NH⁷⁺ at a bond length of 0.25: a lower bound from the local energy, built term by term

An electron moves around two fixed nuclei on the z axis: A, of charge 7, at z = −0.125, and B, of charge 1, at z = 0.125. Its distances are a from A and b from B. E is the ground-state energy. In atomic units, without the constant Coulomb energy between A and B,
  H = −∇²/2 + V, with V = −7/a − 1/b.
A large variational calculation gives E ≈ −28.2623 (computed), and the continuum starts at 0. The task is to prove a lower bound without a basis set.

Use the prolate spheroidal coordinates λ = 4(a + b) and μ = 4(a − b), and let p = λ² − μ², so that λ ≥ 1, −1 ≤ μ ≤ 1 and V = 48μ/p − 64λ/p. The lowest state is unique and has no nodes, so it is a function of λ and μ. With Δ = ∇²,
  |∇λ|² = 64(λ² − 1)/p, |∇μ|² = 64(1 − μ²)/p, ∇λ·∇μ = 0, Δλ = 128λ/p, Δμ = −128μ/p.

The local energy of φ = exp(−S) is
  W = Hφ/φ = V + ΔS/2 − |∇S|²/2.
For any state ψ of this form, integration by parts gives ⟨ψ|H − W|ψ⟩ = ∫|∇ψ − ψ∇φ/φ|²/2 ≥ 0, so E ≥ inf W (Barta's inequality). Here S must be finite inside the region. It may have cusps, but no kink across a surface, which would add a delta function to W. W is concave in the coefficients of S, so optimizing them is a convex problem with one constraint for each configuration, and only a few constraints are active. Adding a multiple of f to S changes W at the rate Δf/2 − ∇S·∇f. It can raise the best bound by at most its coefficient times the sum of these rates, weighted by the active constraints' Lagrange multipliers. Limits are for ε → 0⁺. Where W diverges, the constraint is that its leading coefficient is not negative, and the rates are those of that coefficient. The rates use the printed coefficients. Multipliers and optimized values are only computed. The multipliers add up to 1, apart from those where W diverges, and negligible ones are left out. “Proved” means that W ≥ the bound, with its denominators cleared, was verified rigorously for all configurations by Bernstein subdivision. Proved bounds are rounded down, and the gaps and their percentages come from the bounds and E as printed.

Start with S = αλ + βμ, for which
  W = −32α²(λ² − 1)/p − 32β²(1 − μ²)/p + 64(α − 1)λ/p + 16(3 − 4β)μ/p.
With β = 0.75 and α = 1, E ≥ −32 is proved, which leaves a gap of 3.7 to the computed E.
At the optimum, the active constraints are:
  (1) λ = 3, μ = 1 (on the axis, 0.25 from B): W = −32α² + 24α − 8β − 18, multiplier 1
  (2) λ = 1, μ = ε − 1 (at A): εW → 32α + 32β − 56, multiplier 0.75
  (3) λ = 1 + ε, μ = 1 (at B): εW → 32α − 32β − 8, multiplier 0.5
Constraint (1) lies on μ = 1, where
  W = −32α² + 16(3 − 4β)/(λ² − 1) + 64(α − 1)λ/(λ² − 1).

Each new term comes from a scan of simple ones, with constants sized from the variational wave function. Every candidate in turn is added, with all the coefficients roughly optimized, and one is picked by how much of the gap it closes, with a penalty for a long Δf. The other candidates shown are sampled afterwards, favouring those that gain, but leaving out any that beat it or nearly tie. Pairs of the candidates shown are tried too, though some may be skipped. A pair is kept only if it looks clearly better than those tried that include the term picked and have no tiny coefficient. The search also tries dropping a term that it added earlier, or changing any constant in it. These tries are reported only when they are adopted.

Round 1. About 50 candidates are tried for a term γf, including these:
  f = ln(3 − μ), Δf = (128μ/(3 − μ) − 64(1 − μ²)/(3 − μ)²)/p.
  f = λμ², Δf = 128(λ − 2λμ²)/p.
  f = ln(1 + μ²), Δf = (128(1 − 3μ²)/(1 + μ²) + 256(μ⁴ − μ²)/(1 + μ²)²)/p.
  f = 1/λ, Δf = −128/(λ³p).
With all the coefficients optimized again:
  f | rates at (1), (2), (3) | weighted sum | best γ | bound
  ln(3 − μ) | 4, −8, 16 | 6 | 0.76 | −28.5
  λμ² | −88, −32, −32 | −130 | −0.052 | −30.0
  ln(1 + μ²) | −8, −32, −32 | −48 | −0.080 | −29.0
  1/λ | 6.8, −32, −32 | −33 | no gain (meaning under about 1% of what is left to gain)
Keep ln(3 − μ), so that S = αλ + βμ + γ ln(3 − μ).
With γ = 0.76, β = 1.036 and α = 0.92, E ≥ −28.53 is proved, which leaves a gap of 0.27.
At the optimum, the active constraints are:
  (1) λ = 1.68, μ = −0.63 (0.13 from A): multiplier 0.9
  (2) λ = 1.7, μ = 0.9 (0.10 from B): multiplier 0.1

Round 2. About 45 candidates are tried for a term δf, including these:
  f = λμ².
  f = μ², Δf = 128(1 − 3μ²)/p.
  f = λ/(2 + λ), Δf = 256(1 + 2λ)/((2 + λ)³(λ² − μ²)).
  f = ln(λ), Δf = 64(1/λ² + 1)/p.
  f = ln(1.5 − μ), Δf = (128μ/(1.5 − μ) − 64(1 − μ²)/(1.5 − μ)²)/p.
  f = λ², Δf = 128(3λ² − 1)/p. It makes ε²W → −128δ² at λ = 1/ε + 1, μ = 0, so δ = 0.
  f = ln(0.3 + μ²), Δf = (128(1 − 3μ²)/(0.3 + μ²) + 256(μ⁴ − μ²)/(0.3 + μ²)²)/p.
With all the coefficients optimized again:
  f | rates at (1), (2) | weighted sum | best δ | bound
  λμ² | 19, −88 | 8.3 | 0.0031 | −28.497
  μ² | 12, −51 | 5.7 | 0.0089 | −28.488
  λ/(2 + λ) | −1.9, −2.5 | −2.0 | −0.11 | −28.306
  ln(λ) | −8.5, −11 | −8.8 | −0.022 | −28.342
  ln(1.5 − μ) | −3.4, 45 | 1.4 | 0.035 | −28.506
  ln(0.3 + μ²) | −9.4, −54 | −14 | −0.0012 | −28.506
Keep λ/(2 + λ), so that S = αλ + βμ + γ ln(3 − μ) + δλ/(2 + λ).
With δ = −0.11, γ = 0.75, β = 1.0325 and α = 0.9328, E ≥ −28.308 is proved, which leaves a gap of 0.046.
At the optimum, the active constraints are:
  (1) λ = 2.07, μ = −0.63 (0.18 from A): multiplier 0.69
  (2) λ = 2.1, μ = 0.9 (0.15 from B): multiplier 0.18
  (3) λ = 1, μ = −0.63 (between A and B, 0.046 from A): multiplier 0.13
Constraint (3) lies on λ = 1, where
  W = 64(9α + 2δ − 9)/(9(1 − μ²)) + 16(3 − 4β)μ/(1 − μ²) + 64γμ/((1 − μ²)(3 − μ)) − 32γ/(3 − μ)² − 32(β − γ/(3 − μ))².

Round 3. About 40 candidates are tried for a term ηf, including these:
  f = μ⁴, Δf = 256(3μ² − 5μ⁴)/p.
  f = λμ².
  f = μ⁴/λ², Δf = 384(2μ²/λ² − μ⁴/λ⁴ − 3μ⁴/λ²)/p.
  f = μ².
  f = μ/λ, Δf = −128(μ/λ³ + μ/λ)/p.
  f = λ/(0.5 + λ), Δf = 256(2 + λ)/((1 + 2λ)³(λ² − μ²)).
With all the coefficients optimized again:
  f | rates at (1), (2), (3) | weighted sum | best η | bound
  μ⁴ | 21, −37, 140 | 26 | 0.00077 | −28.288
  λμ² | 8.7, −77, 88 | 3.6 | 0.00027 | −28.305
  μ⁴/λ² | 7.0, 0.38, 100 | 18 | 0.00050 | −28.304
  μ² | 7.2, −30, 46 | 5.5 | 0.0087 | −28.274
  μ/λ | −5.1, 0.95, 81 | 7.2 | no gain
  λ/(0.5 + λ) | −2.8, −3.1, 24 | 0.63 | 0.0096 | −28.303
Keep μ², so that S = αλ + βμ + γ ln(3 − μ) + δλ/(2 + λ) + ημ².
With η = 0.0087, δ = −0.111, γ = 0.926, β = 1.09145 and α = 0.93212, E ≥ −28.2737 is proved, which leaves a gap of 0.011.
At the optimum, the active constraints are:
  (1) λ = 2.07, μ = −0.73 (0.17 from A): multiplier 0.86
  (2) λ = 1, μ = 0.34 (between A and B, 0.083 from B): multiplier 0.1
  (3) λ = 1, μ = −0.72 (between A and B, 0.035 from A): multiplier 0.04
  (4) λ = 1, μ = ε − 1 (at A): εW → 32α + 32β − 8γ + 64δ/9 − 64η − 56, multiplier 0.019

Round 4. About 35 candidates are tried for a term ζf, including these:
  f = ln(5 + λ²), Δf = (128(3λ² − 1)/(5 + λ²) + 256(λ² − λ⁴)/(5 + λ²)²)/p.
  f = λμ².
  f = ln(5 + λ² − μ²), Δf = (256(λ² − μ² − λ⁴ + μ⁴)/(5 + λ² − μ²)² − 128(2 − 3λ² − 3μ²)/(5 + λ² − μ²))/p.
  f = ln(1 + μ²).
With all the coefficients optimized again:
  f | rates at (1), (2), (3), (4) | weighted sum | best ζ | bound
  ln(5 + λ²) | −6.7, 24, 44, 11 | −1.4 | −0.0052 | −28.2682
  λμ² | −9.8, 23, 72, −32 | −3.9 | no gain
  ln(5 + λ² − μ²) | −7.6, 22, 46, 26 | −2.0 | −0.0025 | −28.2725
  ln(1 + μ²) | −4.0, 1.3, −27, −32 | −5.0 | −0.00092 | −28.2710
Keep ln(5 + λ²), so that S = αλ + βμ + γ ln(3 − μ) + δλ/(2 + λ) + ημ² + ζ ln(5 + λ²).
With ζ = −0.005, η = 0.0087, δ = −0.117, γ = 0.9256, β = 1.0913 and α = 0.9352, E ≥ −28.2685 is proved, which leaves a gap of 0.0062.
At the optimum, the active constraints are:
  (1) λ = 2.79, μ = −0.72 (0.26 from A): multiplier 0.47
  (2) λ = 1.31, μ = −0.72 (0.074 from A): multiplier 0.3
  (3) λ = 1.3, μ = 0.34 (0.12 from B): multiplier 0.17
  (4) λ = 2.8, μ = 0.3 (0.31 from B): multiplier 0.05
  (5) λ = 1.3, μ = −1 (on the axis, 0.038 from A): multiplier 0.01
Constraint (5) lies on μ = −1, where
  W = 64δλ/((2 + λ)(λ² − 1)) − 64δ/(2 + λ)² − 64δλ²/((2 + λ)²(λ² − 1)) + 64δλ/(2 + λ)³ + 64ζ/(5 + λ²) + 128ζλ²/((5 + λ²)(λ² − 1)) − 128ζλ²/(5 + λ²)² + 16(4β − γ − 8η − 3)/(λ² − 1) + 64(α − 1)λ/(λ² − 1) − 32(α + δ/(2 + λ) − δλ/(2 + λ)² + 2ζλ/(5 + λ²))².

Round 5. About 30 candidates are tried for a term κf, including these:
  f = μ⁵, Δf = 640(2μ³ − 3μ⁵)/p.
  f = ln(1 + μ²).
  f = 1/λ.
  f = 1/(1.5 − μ), Δf = (128(1 − μ²)/(1.5 − μ)³ − 128μ/(1.5 − μ)²)/p.
  f = ln(20 + λ² − μ²), Δf = (256(λ² − μ² − λ⁴ + μ⁴)/(20 + λ² − μ²)² − 128(2 − 3λ² − 3μ²)/(20 + λ² − μ²))/p.
  f = ln(0.3 + μ²).
  f = μ/(0.5 + λ), Δf = (−128μ/(0.5 + λ) − 128λμ/(0.5 + λ)² + 128μ(λ² − 1)/(0.5 + λ)³)/p.
With all the coefficients optimized again:
  f | rates at (1), (2), (3), (4), (5) | weighted sum | best κ | bound
  μ⁵ | −12, −73, 11, 1.7, 460 | −21 | −0.000031 | −28.2680
  ln(1 + μ²) | −1.8, −11, 0.70, 1.3, −93 | −4.9 | −0.00092 | −28.2656
  1/λ | 6.7, −3.4, −3.4, 6.3, −7.7 | 1.8 | 0.00017 | −28.2680
  1/(1.5 − μ) | 0.96, 5.8, −7.3, −1.3, 15 | 1.0 | 0.0036 | −28.2647
  ln(20 + λ² − μ²) | −5.3, 5.7, 4.0, −5.1, 19 | −0.17 | −0.0050 | −28.2679
  ln(0.3 + μ²) | −6.3, −39, −28, −2.1, −140 | −21 | −0.00016 | −28.2663
  μ/(0.5 + λ) | −2.38, 12.5, −23.9, −1.20, 59.8 | −0.89 | no gain
Keep 1/(1.5 − μ), so that S = αλ + βμ + γ ln(3 − μ) + δλ/(2 + λ) + ημ² + ζ ln(5 + λ²) + κ/(1.5 − μ).
With κ = 0.0036, ζ = −0.005, η = 0.0091, δ = −0.1173, γ = 0.9417, β = 1.095644 and α = 0.93516, E ≥ −28.2648 is proved, which leaves a gap of 0.0025.

In all, S = 0.93516λ + 1.095644μ + 0.9417 ln(3 − μ) − 0.1173λ/(2 + λ) + 0.0091μ² − 0.005 ln(5 + λ²) + 0.0036/(1.5 − μ)
gives E ≥ −28.2648. The gap is 0.067% of the first one, and 0.0088% of the binding energy. Optimized, all the terms give −28.2647, and leaving out one that was added earlier would give:
  without ln(3 − μ): −28.378
  without λ/(2 + λ): −28.364
  without μ²: −28.292
  without ln(5 + λ²): −28.2701